Two charged anyons with statistics parameter 1/2 in a trap, between two solvable couplings

Two anyons in a plane gain the phase exp(iπα), α = 1/2, on exchange, and their wavefunction vanishes at contact. They have H = ½(p₁² + p₂² + r₁² + r₂²) + V in oscillator units, with V = 11/r at distance r. E is the lowest level with relative angular momentum −2 + α and an unexcited centre of mass.

Bounds are rounded outwards (lower ones down, upper ones up), and λ's fraction of the way between the solvable couplings is rounded down. Relative errors come from the printed numbers.

Write the state as f(r) times the free r^(3/2) exp(−r²/4). On f, H = 7/2 + K + V, and means ⟨…⟩ have the weight r⁴ exp(−r²/2). Here Krᵏ = k rᵏ − k(k + 3) rᵏ⁻². With V = λ/r and ε = E − 7/2, f = Σcₖrᵏ needs k(k + 3)cₖ = λcₖ₋₁ + (k − 2 − ε)cₖ₋₂, with c₀ = 1.

To end at degree 4 the series needs ε = 4, and then c₁ = (1/4)λ, c₂ = −2/5 + (1/40)λ², c₃ = −(23/360)λ + (1/720)λ³, c₄ = 1/35 − (41/10080)λ² + (1/20160)λ⁴ and c₅ = (233/100800)λ − (11/80640)λ³ + (1/806400)λ⁵. The largest zero of c₅, λ² = 55 + √1161, λ ≈ 9.43787, gives the nodeless ground state f ≈ 1 + 2.359r + 1.827r² + 0.5646r³ + 0.05982r⁴.

To end at degree 5 the series needs ε = 5, and then c₁ = (1/4)λ, c₂ = −1/2 + (1/40)λ², c₃ = −(1/12)λ + (1/720)λ³, c₄ = 3/56 − (19/3360)λ² + (1/20160)λ⁴, c₅ = (37/6720)λ − (17/80640)λ³ + (1/806400)λ⁵ and c₆ = −1/1008 + (5/24192)λ² − (1/207360)λ⁴ + (1/43545600)λ⁶. The largest zero of c₆, λ ≈ 12.3707, gives likewise f ≈ 1 + 3.093r + 3.326r² + 1.598r³ + 0.3499r⁴ + 0.02828r⁵.

ε(λ) is concave, being a minimum of linear functions, and λ = 11 lies at least 0.53263 of the way from 9.43787 to 12.3707, so ε ≥ 4 + 0.53263 ≥ 4.5326. The two exact states, used as trial states, give the tangents 4 + 1.56213 × 0.35401 ≤ 4.5531 and 5 − 1.3707 × 0.32906 ≤ 4.5490, whose slopes are their means of 1/r. The chord can be rescaled. Give the first problem 0.48 of the relative kinetic energy and 0.409 of the trap, and the second the rest. They use 9.43787(0.48³ × 0.409)^¼ + 12.3707(0.52³ × 0.591)^¼ ≈ 10.9944 of λ, so ε ≥ (13/2)√(0.48 × 0.409) + (15/2)√(0.52 × 0.591) − 5/2 ≥ 4.5377.

At λ = 11 itself, take ε = 4.527, the best from a scan, and stop at degree 5, working with exact coefficients and rounding only for display:
f ≈ 1 + 2.75r + 2.5723r² + 1.0331r³ + 0.17372r⁴ + 0.0083328r⁵
(K + V − 4.527)f ≈ 0.0001125r⁴ + 0.003941r⁵.
Both are positive, so Barta gives ε ≥ 4.527.
With 4.66 and degree 4:
f ≈ 1 + 2.75r + 2.559r² + 1.0047r³ + 0.15159r⁴
(K + V − 4.66)f ≈ −0.0003064r³ − 0.1000r⁴.
Their signs differ everywhere, so the mean energy is lower and ε ≤ 4.66.

⟨Krᵏ⟩ = 0 and ⟨r⟩ = μ = (8/3)√(2/π) ≈ 2.127692 give ⟨r²⟩ = 5, ⟨r³⟩ = 6μ, ⟨r⁴⟩ = 35, ⟨r⁵⟩ = 48μ, ⟨r⁶⟩ = 315, ⟨r⁷⟩ = 480μ and ⟨r⁸⟩ = 3465, and so on. So Barta's unrounded f has ⟨f²⟩ ≈ 2613.3, mean 4.527 + 0.01472300 and variance 5.518×10⁻⁵. The series ends at degree 6 with one change of sign at λ ≈ 9.987, where the second level is therefore at least 6, and it rises with λ, so Temple subtracts 5.518×10⁻⁵/(6 − 4.54172300).

Against the estimate ε ≈ 4.54169238 from 14 powers:
method | ε | relative error
chord | ≥ 4.5326 | 0.20%
rescaled chord | ≥ 4.5377 | 0.088%
series of degree 5 | ≥ 4.527 | 0.32%
Temple | ≥ 4.5416851 | 0.00016%
better tangent | ≤ 4.5490 | 0.16%
series of degree 4 | ≤ 4.66 | 2.6%
mean of Barta's f | ≤ 4.541723 | 0.00067%
Hence 8.0416851 ≤ E ≤ 8.041723.